Building the Kantorovich potential of three electrons on 10 sites of a honeycomb lattice

A finite lattice model has three electrons, at most one per site. Along two unit vectors at 60°, the sites are A (1,0), B (2,0), C (0,1), D (2,1), E (3,1), F (0,2), G (1,2), H (3,2), J (1,3), K (0,4):

   A B
  C   D E
   F G   H
      J
     K

The softened Coulomb pair energy 200/√(r² + 1) is rounded to w = 141, 100, 89, 71, 63, 55, 53 at squared distances r² = 1, 3, 4, 7, 9, 12, 13. The mean occupations are ρ = A 0.2, B 0.2, C 0.1, D 0.1, E 0.4, F 0.5, G 0.4, H 0.4, J 0.3, K 0.4. A plan is a mixture of configurations (lists of occupied sites) with these means, and V is the least mean repulsion of any plan. No quantum state with these occupations has less.

The pair energies are
    B   C   D   E   F   G   H   J   K
A 141 141 100  71 100  89  55  63  53
B     100 141 100  89 100  71  71  55
C          89  63 141 100  53  71  63
D             141 100 141 100 100  71
E                  71 100 141  89  63
F                     141  63 100  89
G                          89 141 100
H                             100  71
J                                 141

Given any potential u on the sites, call a configuration's repulsion minus its sum of u its net energy. If c is the lowest of the 120 net energies, averaging gives V ≥ c + Σ u_i ρ_i. Start from the Hartree potential Σ_{j≠i} w_ij ρ_j, rounded: u = A 228, B 249, C 261, D 318, E 238, F 238, G 290, H 222, J 282, K 215. The lowest is CDJ, with c = 260 − 261 − 318 − 282 = −601, so V ≥ −601 + 742.9 = 141.9.

If every lowest configuration has at most k electrons in a set S, but ρ(S) > k, raising u on S by δ gains δ(ρ(S) − k), until a fuller configuration ties. Each step scans many sets for an S with a large gain. It lists the configurations that are lowest, then one that ties with them soonest and its present net energy.
1. S = ABEFGHK has ρ = 2.5 but gets none from CDJ. CDK has 1 there, at 223 − 261 − 318 − 215 = −571, so δ = 30. Now u = (258, 279, 261, 318, 268, 268, 320, 252, 282, 245), c = −601, V ≥ 216.9.
2. S = FHJK has ρ = 1.6 but gets 1 from CDJ, CDK. BHK has 2 there, at 197 − 279 − 252 − 245 = −579, so δ = 22. Now u = (258, 279, 261, 318, 268, 290, 320, 274, 304, 267), c = −623, V ≥ 230.1.
3. S = EFGJK has ρ = 2 but gets 1 from BHK, CDJ, CDK. DFK has 2 there, at 260 − 318 − 290 − 267 = −615, so δ = 8. Now u = (258, 279, 261, 318, 276, 298, 328, 274, 312, 275), c = −631, V ≥ 238.1.
4. S = EG has ρ = 0.8 but gets none from BHK, CDJ, CDK, DFK. AGH has 1 there, at 233 − 258 − 328 − 274 = −627, so δ = 4. Now u = (258, 279, 261, 318, 280, 298, 332, 274, 312, 275), c = −631, V ≥ 241.3.
5. S = CFGHJK has ρ = 2.1 but gets 2 from AGH, BGK, BHK, CDJ, CDK, DFK. CGH has 3 there, at 242 − 261 − 332 − 274 = −625, so δ = 6. Now u = (258, 279, 267, 318, 280, 304, 338, 280, 318, 281), c = −643, V ≥ 241.9.
6. S = E has ρ = 0.4 but gets none from AGH, BGK, BHK, CDJ, CDK, CGH, DFK. CEJ has 1 there, at 223 − 267 − 280 − 318 = −642, so δ = 1. Now u = (258, 279, 267, 318, 281, 304, 338, 280, 318, 281), c = −643, V ≥ 242.3.

The lowest configurations can now be mixed into ρ, and such a plan attains the bound:
probability | configuration | repulsion | sum of u
0.3 | EFJ | 71 + 89 + 100 = 260 | 903
0.2 | AGH | 89 + 55 + 89 = 233 | 876
0.1 | BGK | 100 + 55 + 100 = 255 | 898
0.1 | BHK | 71 + 55 + 71 = 197 | 840
0.1 | CGH | 100 + 53 + 89 = 242 | 885
0.1 | DFK | 100 + 71 + 89 = 260 | 903
0.1 | EFK | 71 + 63 + 89 = 223 | 866
Hence V = 0.3·260 + 0.2·233 + 0.1·255 + 0.1·197 + 0.1·242 + 0.1·260 + 0.1·223 = 242.3, which is 129.35 below the mean field, Σ_{i<j} w_ij ρ_i ρ_j = 371.65. Relative to that 129.35, the gap was 78% initially, 20% after step 1, 3.2% after step 3 and 0.31% after step 5.